²⁴Mg in Elliott's model with Majorana exchange, spin–orbit coupling and pairing: Casimir bounds

²⁴Mg is modelled as four protons and four neutrons in the sd shell, a finite basis of six oscillator orbitals, outside ¹⁶O. In MeV,
H = −0.05 Q·Q − 0.5 M − 0.5 Σl·s − 0.4 P,
where Q = Σ √(16π/5) r²Y₂ is Elliott's quadrupole operator within the shell (oscillator length 1), M sums the exchange of positions over all pairs, Σl·s is the spin–orbit coupling, and P is isovector pairing, which has the eigenvalue 6 on one fully coherent L = S = 0 pair. Bound the ground-state energy E.

Bounds are rounded outwards (lower ones down, upper ones up). Gaps come from the printed numbers.

E is at least the sum of the terms' separate minima, which group theory bounds. Q·Q = 4C − 3L(L + 1) ≤ 4C, with the SU(3) Casimir C = λ² + μ² + λμ + 3λ + 3μ. The orbital symmetry is a Young diagram of 8 boxes, with at most four columns (for the four spin–isospin states). Its greatest C comes from giving its rows to orbitals (n_z, n_x, n_y) in an extreme order, with λ = Σ(n_z − n_x) and μ = Σ(n_x − n_y). For [4 4],
4·(2,0,0) + 4·(1,1,0) = (12, 4, 0), so (λ, μ) = (8, 4) and C = 148.
M is fixed by the diagram, as pairs in a row minus pairs in a column: 12 − 4 = 8.
The best eight of the 13 diagrams are:
diagram | quanta | (λ, μ) | C | M | −0.2 C − 0.5 M
[4 4] | (12, 4, 0) | (8, 4) | 148 | 8 | −33.6
[4 3 1] | 4·(2,0,0) + 3·(1,1,0) + (1,0,1) = (12, 3, 1) | (9, 2) | 136 | 4 | −29.2
[4 2 2] | 4·(2,0,0) + 2·(1,1,0) + 2·(1,0,1) = (12, 2, 2) | (10, 0) | 130 | 2 | −27
[4 2 1 1] | 4·(2,0,0) + 2·(1,1,0) + (1,0,1) + (0,2,0) = (11, 4, 1) | (7, 3) | 109 | 0 | −21.8
[3 3 2] | 3·(2,0,0) + 3·(1,1,0) + 2·(1,0,1) = (11, 3, 2) | (8, 1) | 100 | 0 | −20
[3 3 1 1] | 3·(2,0,0) + 3·(1,1,0) + (1,0,1) + (0,2,0) = (10, 5, 1) | (5, 4) | 88 | −2 | −16.6
[4 1 1 1 1] | 4·(2,0,0) + (1,1,0) + (1,0,1) + (0,2,0) + (0,1,1) = (10, 4, 2) | (6, 2) | 76 | −4 | −13.2
[3 2 2 1] | 3·(2,0,0) + 2·(1,1,0) + 2·(1,0,1) + (0,2,0) = (10, 4, 2) | (6, 2) | 76 | −4 | −13.2

Next, l·s is 1 in d5/2, 0 in s1/2 and −3/2 in d3/2. Filling in that order with protons and with neutrons, Σl·s ≤ 2·[4·1] = 8. The SO(5) quasi-spin Casimir gives P = (8 − v)(22 − v)/8 + [t(t + 1) − T(T + 1)]/2, when v nucleons of isospin t are unpaired. For T ≥ 0, its greatest values are 22 at (v, t, T) = (0, 0, 0), 19 at (0, 0, 2), 16 at (2, 1, 0), 15 at (2, 1, 1) and 14 at (2, 0, 1). Together, E ≥ −33.6 − 0.5·8 − 0.4·22 = −46.4 MeV.

The density-matrix conditions DQG (⟨O†O⟩ ≥ 0 for O quadratic in the nucleon operators) and T1, T2 (⟨O†O + OO†⟩ ≥ 0 for cubic O) treat the terms together. The caps Q·Q ≤ 592, M ≤ 8, Σl·s ≤ 8 and P ≤ 22 can be added to them. Gaps to the best upper bound are shares of the quadrupole energy's cap, 29.6 MeV, and the relaxations' means are uncertified.
method | bound | gap | ⟨Q·Q⟩ | ⟨M⟩ | ⟨Σl·s⟩ | ⟨P⟩ | time
separate minima | ≥ −46.40 | 27% | – | – | – | – | –
DQG | ≥ −47.88 | 32% | 707.84 | 7.63 | 0.94 | 20.50 | 90 ms
DQG, caps | ≥ −43.23 | 16% | 592.00 | 7.31 | 3.09 | 21.08 | 90 ms
DQG, T1, T2 | ≥ −41.06 | 8.6% | 631.79 | 7.74 | 0.34 | 13.55 | 0.9 s
DQG, T1, T2, caps | ≥ −40.35 | 6.3% | 592.00 | 7.30 | 1.74 | 15.57 | 0.8 s
Hartree–Fock | ≤ −32.71 | – | 518.44 | 7.83 | 0.96 | 6.00 | 80 ms
diagonalization | ≤ −38.50 | – | 576.54 | 7.54 | 1.08 | 13.40 | 1 s

The DQG optimum exceeds Q·Q's cap by 115.84. Adding one cap alone raises its bound to −43.23 for Q·Q, and the others change nothing to these digits. With T1 and T2, the optimum exceeds Q·Q's cap by 39.79. In the best trial state, the terms fall short of their caps by 0.05·(592 − 576.54) ≈ 0.77 MeV (Q·Q), 0.5·(8 − 7.54) ≈ 0.23 MeV (M), 0.5·(8 − 1.08) ≈ 3.46 MeV (Σl·s) and 0.4·(22 − 13.40) ≈ 3.44 MeV (P). In all, −40.35 ≤ E ≤ −38.50 MeV, with the lower bound from the row for DQG, T1, T2 and caps, whose own certificate isn't printed. Since no other term can pass its cap, the ground state has ⟨Q·Q⟩ ≥ (38.50 − 0.5·8 − 0.5·8 − 0.4·22)/0.05 ≥ 434.